Choosing N-representability conditions beyond P, Q and G: the valence electrons of MgSi at 3.30 Å

MgSi, with its nuclei 3.30 Å apart along z. We keep 6 electrons in 8 delocalized RHF/cc-pVDZ orbitals, named by their main parts, and freeze the other 20. Filled in the mean field: 1 = s(Si), 2 = s(Mg), 3 = px(Si). Empty: 4 = pz(Mg) − pz(Si), 5 = py(Mg) + py(Si), 6 = px(Mg), 7 = py(Mg) − py(Si), 8 = pz(Mg) + pz(Si).

H = Σ h_pq E_pq + ½ Σ (pq|rs)(E_pq E_rs − δ_qr E_ps), where E_pq = a_p†a_q + b_p†b_q, and a and b annihilate up and down electrons. Our bounds are for this finite model, defined by these rounded integrals, with h_pq = h_qp, (pq|rs) = (qp|rs) = (rs|pq) and all others zero. Repulsion integrals under 10 were replaced by their mean field. All energies are in millihartree.
h11 = −1915, h22 = −1231, h33 = −1530, h44 = −1327, h55 = −1388, h66 = −977, h77 = −1149, h88 = −1210, h12 = 58, h14 = −48, h18 = 97, h24 = −223, h28 = −26, h36 = 78, h48 = 275, h57 = 291
(11|11) = 401, (11|22) = 185, (11|33) = 348, (11|44) = 267, (11|55) = 295, (11|66) = 157, (11|77) = 224, (11|88) = 261, (22|22) = 264, (22|33) = 173, (22|44) = 218, (22|55) = 196, (22|66) = 243, (22|77) = 222, (22|88) = 226, (33|33) = 336, (33|44) = 234, (33|55) = 257, (33|66) = 153, (33|77) = 200, (33|88) = 230, (44|44) = 244, (44|55) = 224, (44|66) = 191, (44|77) = 208, (44|88) = 237, (55|55) = 257, (55|66) = 172, (55|77) = 219, (55|88) = 224, (66|66) = 250, (66|77) = 199, (66|88) = 200, (77|77) = 222, (77|88) = 212, (88|88) = 244
(12|12) = 18, (13|13) = 73, (14|14) = 48, (15|15) = 54, (17|17) = 27, (18|18) = 36, (24|24) = 50, (25|25) = 19, (26|26) = 49, (27|27) = 36, (28|28) = 33, (34|34) = 12, (35|35) = 13, (36|36) = 12, (45|45) = 12, (46|46) = 10, (47|47) = 11, (48|48) = 69, (57|57) = 78, (58|58) = 10, (67|67) = 10, (68|68) = 11, (78|78) = 11
(11|12) = −30, (11|18) = −33, (11|24) = 72, (11|36) = −40, (11|48) = −99, (11|57) = −106, (22|12) = 20, (22|14) = 19, (22|24) = −14, (22|28) = 26, (22|36) = 12, (22|48) = 29, (22|57) = 34, (33|12) = −24, (33|18) = −25, (33|24) = 58, (33|36) = −37, (33|48) = −77, (33|57) = −82, (44|18) = −14, (44|24) = 19, (44|36) = −10, (44|48) = −27, (44|57) = −26, (55|12) = −11, (55|18) = −21, (55|24) = 36, (55|36) = −18, (55|48) = −45, (55|57) = −56, (66|12) = 19, (66|14) = 17, (66|24) = −23, (66|28) = 23, (66|36) = 16, (66|48) = 32, (66|57) = 36, (77|18) = −11, (77|28) = 13, (88|14) = 18, (88|18) = −21, (88|24) = 21, (88|28) = 12, (88|48) = −21, (88|57) = −19
(12|14) = 24, (12|24) = −10, (12|28) = 13, (12|36) = 11, (12|48) = 22, (12|57) = 25, (13|16) = −14, (13|26) = 13, (14|18) = −34, (14|28) = 17, (14|48) = 11, (14|57) = 12, (15|17) = −37, (15|27) = 15, (18|57) = 10, (24|28) = 13, (24|36) = −12, (24|48) = −47, (24|57) = −41, (25|27) = 22, (26|46) = −13, (26|68) = 11, (28|57) = 14, (36|48) = 21, (36|57) = 23, (48|57) = 58

How cheaply can we bound the energy E of the lowest singlet to within 3? The variational 2-RDM (two-electron reduced density matrix) lower bound, or bootstrap, is a semidefinite program. Its unknowns are the one- and two-body moments (expectation values), and it minimizes ⟨H⟩ under conditions that the true state meets. The moments that it finds, the minimizer, need not be those of any state. They can be taken real, and averaged over spin rotations and the changes of orbitals' signs that leave H unchanged. We start with the sum rules ⟨N⟩ = 6, ⟨E_pq N⟩ = 6⟨E_pq⟩ and ⟨S²⟩ = 0, and with ⟨O†O⟩ ≥ 0 for every O that removes two electrons (the P condition), adds two (Q) or moves one (G). At each step we try further conditions, going on to larger ones, up to a limit, if none gains much. We shortlist them by their results, and from that list keep the cheapest that meets the target, or else the cheapest that gains at least half as much as the best.

For orbital 1, say, α1 = a1†a1, β1 = b1†b1, α1′ = 1 − α1, n1 = E11, m1 = 2 − n1, S1 is its spin, and z1, s1 and d1 project on zero, single and double occupation. A configuration lists the number of electrons in each orbital. The upper bound comes from a truncated configuration-interaction (CI) trial state, here multireference CISD (up to two electrons moved from 22101000 or 22100010), at −5778.50. Its main configurations, with their weights rounded down, are 22101000 68.9%, 22100010 22.0%, 20121000 1.6%, 20101200 1.1%, 20101020 1.0%, 20102010 0.76%. We build several such states with the help of full CI, which is affordable here, and pick one with a small error. Full CI also guides the search, by showing how much is left to gain. Numbers are computed in floating point unless they are called proved. Proved bounds are rounded outwards. Unproved energies and gains can be off by 1 in their last digit, as we round them so that they add up. Working uses the printed numbers, an expectation value given without working uses the unrounded moments, and a 0 may be a small number rounded.

Step 1. P, Q and G give −5799.97, which leaves a gap of 21.47. We show a few of the moments, rounded, in units of 10⁻³. We mostly pick ones that differ a lot from the trial state's, or that a test below depends on.
moment | meaning | trial state | minimizer
n4 | electrons in orbital 4 | 75 | 504
s3 | px(Si) singly occupied | 992 | 657
z1 | s(Si) empty | 11 | 35
S1·S4 | spin correlation of s(Si) and orbital 4 | −4 | −12
S3·S5 | spin correlation of px(Si) and orbital 5 | −559 | −260
E82 | an electron from s(Mg) to orbital 8 | 11 | −77
E84 | an electron from orbital 4 to orbital 8 | 7 | −104
Against the trial state, the minimizer changes the terms of H that move no electrons by +54.9. Among the others, it saves most on moving an electron from orbital 4 to orbital 8 (−23.7), then an electron from s(Mg) to orbital 8 (−11.2), then an electron from s(Mg) to orbital 4 (−10.1).

To find the numbered tests, we scan thousands of simple inequalities at the minimizer, and pick a few that it breaks, favouring short ones with a large estimated gain. For contrast, we sometimes add one that it meets.

(1) W = 2 S1·S4 + S1·S2 vanishes unless s(Si) has an unpaired electron. If only orbital 4 has one too, W ≥ −3/2, and if only 2 has, W ≥ −¾. If both have, W is ¾ in the quartet and −¾ ± ½√3 in the doublets. So, rounding down, W ≥ −(13/8) s1.
⟨(13/8) s1 + 2 S1·S4 + S1·S2⟩ = (13/8)(7) + 2(−12) + (−2) ≈ −14.6, which is impossible. The trial state gives 3.8.

Erdahl's T2 condition is ⟨O†O + OO†⟩ ≥ 0 for any sum O of products of a creator followed by two annihilators. The three-body terms cancel.
(2) This tests the amplitude for moving an electron from s(Mg) to orbital 4 with the T2 operators u = b1†a1a4 and v = b1†a1a2, writing (u,v) for ⟨u†v + vu†⟩.
(u,u) = ⟨α1β1′α4 + α1′β1α4′⟩ = ⟨α1′ − α1′β1′ − α1′α4 + β1′α4⟩ = 39 − 35 − 28 + 20 = −4, which is already impossible
(v,v) = ⟨α1β1′α2 + α1′β1α2′⟩ = ⟨β1′ − α1′β1′ + α1′α2′ − β1′α2′⟩ = 39 − 35 + 30 − 31 = 3
(u,v) = ⟨−a4†a2α1′ + a4†a2β1′⟩ = −(−2) + 3 = 5
For O = 2u − v, (O,O) = 4(−4) + 3 − 4(5) = −33, which is impossible. The trial state gives 6.4.

(3) X = n4 + n8 − m2, the electrons in orbitals 2, 4 and 8 less 2, takes integer values, so X² ≥ X.
⟨X⟩ = ⟨n4 + n8 − m2⟩ = 504 + 79 − 223 = 360
⟨X²⟩ = ⟨m2 + n4 + n8 + 2 z2 + 2 d4 + 2 d8 − 2 m2n4 − 2 m2n8 + 2 n4n8⟩ = 223 + 504 + 79 + 2(100) + 2(70) + 2(18) − 2(307) − 2(113) + 2(44) = 430
⟨½X(X − 1)⟩ = ½(430) − ½(360) = 35, so it holds. The trial state gives 115.

T1 is like T2, but for products of three annihilators. T2′ extends T2 by letting each of its two squares add its own single annihilators, on any of the same orbitals, to O. Braces limit O to some orbitals. Three sets in braces give the orbitals for each of O's three factors. Doublet or quartet limits O to that spin. We can ask that a few orbitals have a positive reduced density matrix, with only the electron numbers and spins that the other orbitals can complete. Its higher moments are new unknowns, shared with any other condition on those orbitals.
A condition's cost is its number of Lagrange multipliers: one for an equation or inequality, and r(r + 1)/2 for each spin block with r rows, which makes 6304 for P, Q and G. Its least eigenvalue is that of its matrix at the current minimizer, in the moments' units, with a row for each distinct product of operators. Its gain is the rise in the bound when we add it and solve again. A density matrix has a row for each allowed state. Higher moments are chosen to make the least eigenvalue as large as possible, even where kept conditions share them.
To search for good orbitals for a type of condition, we estimate the gains of many choices, solve with up to three of the most promising, and list the best. Other candidates may just take the orbitals of a numbered test. In all we solve with 19 conditions, and list 12.
condition | cost | least eigenvalue | gain
density matrix of {2,4,8} | 105 | −0.60 | 0.49
density matrix of {1,2,4} | 105 | −0.94 | 0.76
quartet T2 on {1,4,8}†{1,4,8}{2,4,8} | 171 | −13 | 1.98
T2 on {1}†{1,5}{1,2,4,7,8} | 235 | −12 | 0.92
density matrices of {1,2,4}, {1,3,6} and {1,5,7} | 315 | −1.1 | 1.68
(1) for every choice of orbitals | 336 | – | 0.34
T2 on {1,2,4} | 423 | −11 | 0.72
T1 on {3,6}{5,7}{1,2,4,8} | 664 | −31 | 1.81
T1 on {1,3,5,6,7} | 875 | −21 | 0.96
T2′ on {1,2,4,8}†{4,8}{1,2,4,8} | 1806 | −19 | 2.62
quartet T2 on {1,4,6,8}†{1,3,4,6,8}{2,3,4,6,8} | 1830 | −14 | 3.07
T1 on {3,8}{1,2,3,4,8}{1,4,5,7,8} | 2167 | −27 | 1.91
We keep quartet T2 on {1,4,8}†{1,4,8}{2,4,8}, and the gap falls to 19.49.

Step 2. The unit is now 10⁻⁴.
moment | meaning | trial state | minimizer
n4 | electrons in orbital 4 | 745 | 4458
s3 | px(Si) singly occupied | 9922 | 6813
z1 | s(Si) empty | 112 | 303
S3·S6 | spin correlation of px(Si) and px(Mg) | 0 | −313
E84 | an electron from orbital 4 to orbital 8 | 75 | −984

(4) This tests the amplitude for moving an electron from orbital 5 to orbital 7 with the T2′ operators u = b1†a1b7, v = α1′a5 and w = β1′a5.
(u,u) = ⟨α1β1′β7 + α1′β1β7′⟩ = ⟨α1′ − α1′β1′ − α1′β7 + β1′β7⟩ = 361 − 303 − 164 + 147 = 41
(v,v) = ⟨α1′α5 + α1′α5′⟩ = ⟨α1′⟩ = 361
(w,w) = ⟨β1′α5 + β1′α5′⟩ = ⟨β1′⟩ = 361
(u,v) = ⟨−a1†b7†b1a5⟩ = −72
(u,w) = ⟨a1†b7†b1a5⟩ = 72
(v,w) = ⟨α1′β1′⟩ = 303
For O = u + v − w, (O,O) = 41 + 361 + 361 + 2(−72) − 2(72) − 2(303) = −131, which is impossible. The trial state gives 109. Mixing in 131/240 ≈ 55% of the trial state would repair it, so alone it can close at most that much of the gap.

(5) The spin of px(Si) can couple to px(Mg) only while that holds one electron, and S3·S6 is −¾ in a singlet and ¼ in a triplet. So S3·S6 ≥ −¾ s6.
⟨¾ s6 + S3·S6⟩ = ¾(263) + (−313) ≈ −116, which is impossible. The trial state gives 59. So alone it can close at most 116/175 ≈ 66% of the gap.

Occupation probabilities are only the diagonal of a density matrix: each pattern of up and down electrons on the orbitals gets a nonnegative probability. Three-positivity is ⟨O†O⟩ ≥ 0 for every O with terms of degree one and three, with the three-body moments as new unknowns.
We solve with 12 conditions, and list 9.
condition | cost | least eigenvalue | gain
(5) alone | 1 | – | 0.06
(4) alone | 1 | – | 0.14
(4) with any coefficients | 6 | −52 | 0.16
density matrix of {3,6} | 15 | −20 | 0.07
occupation probabilities of {1,3,6} | 36 | −4.8 | 0.06
three-positivity on {1,5,7} | 1094 | −55 | 0.55
T2 on {1,2,6}†{1,3,5}{1,6,7} | 1626 | −140 | 1.19
density matrices of {1,2,5,7} and {1,4,5,7} | 1804 | −6.9 | 3.52
quartet T2 on {1,4,6,8}†{1,3,4,6,8}{2,3,4,6,8} | 1830 | −139 | 1.09
We keep the density matrices of {1,2,5,7} and {1,4,5,7}, and the gap falls to 15.97.

Step 3. The unit is now 10⁻³.
moment | meaning | trial state | minimizer
n4 | electrons in orbital 4 | 75 | 482
z1 | s(Si) empty | 11 | 28
S1·S3 | spin correlation of s(Si) and px(Si) | 0 | 7
S3·S5 | spin correlation of px(Si) and orbital 5 | −559 | −290
E84 | an electron from orbital 4 to orbital 8 | 7 | −103

(6) This tests the amplitude for moving an electron from px(Si) to px(Mg) with the T2′ operators u = b1†a1b3, v = b1†a1b6, w = α1′a3 and x = β1′a3.
(u,u) = ⟨α1β1′β3 + α1′β1β3′⟩ = ⟨α1′ − α1′β1′ − α1′β3 + β1′β3⟩ = 34 − 28 − 24 + 19 = 1
(v,v) = ⟨α1β1′β6 + α1′β1β6′⟩ = ⟨α1′ − α1′β1′ − α1′β6 + β1′β6⟩ = 34 − 28 − 6 + 12 = 12
(w,w) = ⟨α1′α3 + α1′α3′⟩ = ⟨α1′⟩ = 34
(x,x) = ⟨β1′α3 + β1′α3′⟩ = ⟨β1′⟩ = 34
(u,v) = ⟨−b6†b3α1′ + b6†b3β1′⟩ = −(−5) + 0 = 5
(u,w) = ⟨−a1†b3†b1a3⟩ = 5
(u,x) = ⟨a1†b3†b1a3⟩ = −5
(v,w) = ⟨−a1†b6†b1a3⟩ = −5
(v,x) = ⟨a1†b6†b1a3⟩ = 5
(w,x) = ⟨α1′β1′⟩ = 28
For O = 2u − v − w + x, (O,O) = 4(1) + 12 + 34 + 34 − 4(5) − 4(5) + 4(−5) + 2(−5) − 2(5) − 2(28) = −52, which is impossible. The trial state gives 29.1.

(7) The spin of px(Si) can couple to s(Si) only while that holds one electron. So S1·S3 ≤ ¼ s1.
⟨¼ s1 − S1·S3⟩ = ¼(12) − 7 = −4, which is impossible. The trial state gives 2.3.

We solve with 20 conditions, and list 12. From a long list like this one we also drop some at random, but never the best of all.
condition | cost | least eigenvalue | gain
(6) with any coefficients | 10 | −7.6 | 0.31
occupation probabilities of {1,3,6} | 36 | −0.33 | 0.04
(7) for every choice of orbitals | 56 | – | 0.11
T2′ on {1,3,6} | 606 | −9.3 | 0.47
T2 on {1,2,6}†{1,3,5}{1,6,7} | 1626 | −11 | 0.62
T2 on {1,6}†{1,2,4,8}{2,3,4,6} | 1947 | −14 | 1.21
T1 on {3,6}{1,2,3}{1,3,4,5,6,7,8} | 2130 | −15 | 1.30
T1 on {1,2,3,4,6,8} | 2695 | −15 | 1.09
quartet T2 on {1,2,3,4,6,8}†{1,3,4,6,7,8}{2,3,4,6,7,8} | 8001 | −18 | 3.04
T1 on {1,2,4,6}{1,3,6,7,8}{2,3,4,5,6,7,8} | 10917 | −16 | 2.57
all of T1 | 15792 | −21 | 3.14
T2′ on {1,2,4,6,8}†{1,4,6,8}{1,2,3,4,6} | 16513 | −23 | 4.48
We keep quartet T2 on {1,2,3,4,6,8}†{1,3,4,6,7,8}{2,3,4,6,7,8}, and the gap falls to 12.93.

Step 4. The unit is now 10⁻⁴.
moment | meaning | trial state | minimizer
n4 | electrons in orbital 4 | 745 | 4415
S3·S4 | spin correlation of px(Si) and orbital 4 | 3 | −1365
S3·S5 | spin correlation of px(Si) and orbital 5 | −5587 | −3153
E82 | an electron from s(Mg) to orbital 8 | 110 | −663
E84 | an electron from orbital 4 to orbital 8 | 75 | −899
Against the trial state, the minimizer changes the terms of H that move no electrons by +32.8. Among the others, it saves most on moving an electron from orbital 4 to orbital 8 (−15.9), then an electron from s(Mg) to orbital 8 (−8.7), then an electron from s(Mg) to orbital 4 (−7.1).

We solve with 9 conditions, and list 8.
condition | cost | least eigenvalue | gain
density matrices of {1,2,3}, {1,3,4}, {2,4,8} and {3,5,6} | 420 | −5.3 | 0.30
quartet T2 on {1,4,6,7,8}†{1,4,5,6,7}{2,3,4,5,6,7,8} | 7875 | −75 | 0.43
T1 on {1,2,3,4}{1,2,3,4,6,8}{2,3,4,5,6,7,8} | 9954 | −130 | 1.06
all of T1 | 15792 | −181 | 1.80
T2′ on {1,2,4,6,8}†{1,4,6,8}{1,2,3,4,6} | 16513 | −121 | 1.80
quartet T2 | 25200 | −195 | 1.53
T2′ on {1,2,3,4,5,6,7} | 74781 | −515 | 4.39
T2 on {1,2,3,4,5,6,7,8}†{1,2,3,4,6,7}{2,3,4,5,6,7} | 85072 | −219 | 3.04
We keep T2′ on {1,2,3,4,5,6,7}, and the gap falls to 8.54.

Step 5.
moment | meaning | trial state | minimizer
n4 | electrons in orbital 4 | 745 | 4419
s3 | px(Si) singly occupied | 9922 | 7678
S4·S5 | spin correlation of orbital 4 and orbital 5 | 5 | −1197
E82 | an electron from s(Mg) to orbital 8 | 110 | −564
E84 | an electron from orbital 4 to orbital 8 | 75 | −978

We solve with 5 conditions, and list 4.
condition | cost | least eigenvalue | gain
occupation probabilities of {1,2,3} | 36 | 2.8 | 0.00
all of T1 | 15792 | −71 | 0.41
three-positivity on {1,2,4,7,8} | 21330 | −49 | 1.34
T2 on {1,2,3,4,5,7,8}†{1,2,4,6,7}{1,2,3,4,5,6,8} | 87031 | −55 | 0.80
We keep three-positivity on {1,2,4,7,8}, and the gap falls to 7.20.

In one more step we solve with 5 conditions, but the one that we would keep narrows the gap by only 3%. We stop without it.

These five additions cost 106087, and fall short of the target. Leaving out each addition in turn would lose 0.00, 0.38, 0.07, 3.83 and 1.34. For comparison, P, Q and G would leave 16.25 with all of T1 at a cost of 15792, or 3.09 with all of T2′ at a cost of 164856.

For the conditions that we kept, the Lagrange multipliers write H as a constant plus terms with nonnegative expectation values (a sum-of-squares certificate, too long to print). Rounding them and the trial state, checking in exact arithmetic and rounding the result outwards proves −5785.70 ≤ E ≤ −5778.49.
Evaluating the certificate in the trial state shows where the remaining gap is, rounded so as to add up: 0.81 in P, 0.78 in Q, 1.36 in G, 0.44 in the density matrices of {1,2,5,7} and {1,4,5,7}, 0.19 in quartet T2 on {1,2,3,4,6,8}†{1,3,4,6,7,8}{2,3,4,6,7,8}, 2.64 in T2′ on {1,2,3,4,5,6,7} and 0.98 in three-positivity on {1,2,4,7,8}. The other condition has under 0.01. Full CI gives −5779.92, so 1.42 of the gap is the trial state's own error.